Extinction rate of a population with splitting, drift and gap filling

Each site of an infinite chain is empty (0) or holds a particle (1). Strings of adjacent sites change as follows:
1 → 0 at rate 1
010 → 101 at rate 0.5
01 → 10 at rate 0.5
101 → 111 at rate 1
Bound the gap α above the empty state: the supremum of the rates at which the mean particle number decays exponentially from every finite start.

Bounds are rounded outwards (lower ones down, upper ones up). The percentage width comes from the printed bounds.

Let [w] count the occurrences of a pattern w, with * for any site, and let a prime denote the expected rate of change. Empty sites can be eliminated, as in [10] = [1] − [11]. Then
[1]′ = −0.5[1] − [11] + [1*1] − 0.5[111]
[11]′ = −2.5[11] + 3.5[1*1] − 3[111] − 0.5[1*11] − 0.5[11*1] + [1111]
[1*1]′ = 0.5[1] − 0.5[11] − 4[1*1] + 1.5[111] + 1.5[1**1] + 0.5[1*11] + 1.5[11*1] − 3[1111] − 0.5[1**11] + 0.5[1*111] − 0.5[11**1] + 0.5[111*1]
[111]′ = [1*1] − 4.5[111] + 1.5[1*11] + 2[11*1] − 3[1111] − [11*11] + [11111]

Lower bounds. These equations need not close. It is enough to find a combination F, at least a multiple of the particle number, with F′ ≤ −γF in every finite configuration; then α ≥ γ.
- F = [1] has F′ = −0.5[1] − [11] + [1*1] − 0.5[111]. On the configurations 1, 11, 101, 111, 1001, 1011, 1101, 1111, −F′/F is 0.50, 1.00, 0, 1.00, 0.50, 0.50, 0.50, 1.00. In general −F′ + 0.5F = 1.5[11] + [001] + 0.5[011] ≥ 0, which does not show decay.
- F = 3[1] − [11] = 2[1] + [01] has F′ = −1.5[1] − 0.5[11] − 0.5[1*1] + 1.5[111] + 0.5[1*11] + 0.5[11*1] − [1111]. On the configurations 1, 11, 101, 111, 1001, 1011, 1101, 1111, −F′/F is 0.50, 0.70, 0.58, 0.64, 0.50, 0.63, 0.63, 0.61. In general −F′ − 0.5F = 0.5[011] + 0.5[0011] + 0.5[0101] ≥ 0, so α ≥ 0.5.
- F = 20[1] − 7[11] − [1*1] + [111] = 13[1] + 6[01] + [001] has F′ = −10.5[1] − 2[11] + 0.5[1*1] + 5[111] − 1.5[1**1] + 4.5[1*11] + 4[11*1] − 7[1111] + 0.5[1**11] − 0.5[1*111] + 0.5[11**1] − [11*11] − 0.5[111*1] + [11111]. On the configurations 1, 11, 101, 111, 1001, 1011, 1101, 1111, −F′/F is 0.53, 0.70, 0.53, 0.65, 0.56, 0.58, 0.59, 0.63. In general −F′ − 0.52F = 0.1[1] + 0.14[11] + 0.02[011] + 2.5[0011] + 0.02[0101] + [1001] + 2.48[1100] + 0.5[00011] + 0.5[01001] ≥ 0, so α ≥ 0.52.

Upper bounds. Ending the process once its particles span more than 3 sites only speeds the decay. The shapes 1, 11, 101, 111 then have the generator G = [[−1.5,0,0.5,0], [2,−2.5,0.5,0], [2,0.5,−5,1], [0,2,1,−3.5]]. The vector f = (19, 31, 21, 32) has −Gf = (18, 29, 19.5, 29) ≤ 0.948f, so α ≤ 0.948. Widths 2, 4, 6, 9, 12 with f optimized give 1.50, 0.737, 0.613, 0.5769, 0.57165 (the last in 4 s).

An F with F′ ≥ −γF likewise gives α ≤ γ. Linear programs over the patterns up to each length, verified in integers, give:
length | α ≥ | α ≤ | seconds
1 | fails (≈ −0.50) | 1.00 | 0.2
2 | 0.500 | 0.693 | 0.2
3 | 0.527 | 0.646 | 0.2
4 | 0.549 | 0.602 | 0.3
5 | 0.5668 | 0.584 | 0.4
6 | 0.5699 | 0.5764 | 0.8
8 | 0.57077 | 0.5721 | 12

So 0.57077 ≤ α ≤ 0.57165, a width of 0.15% of the upper bound. Of the lengths tried, 2 is the first to prove exponential extinction.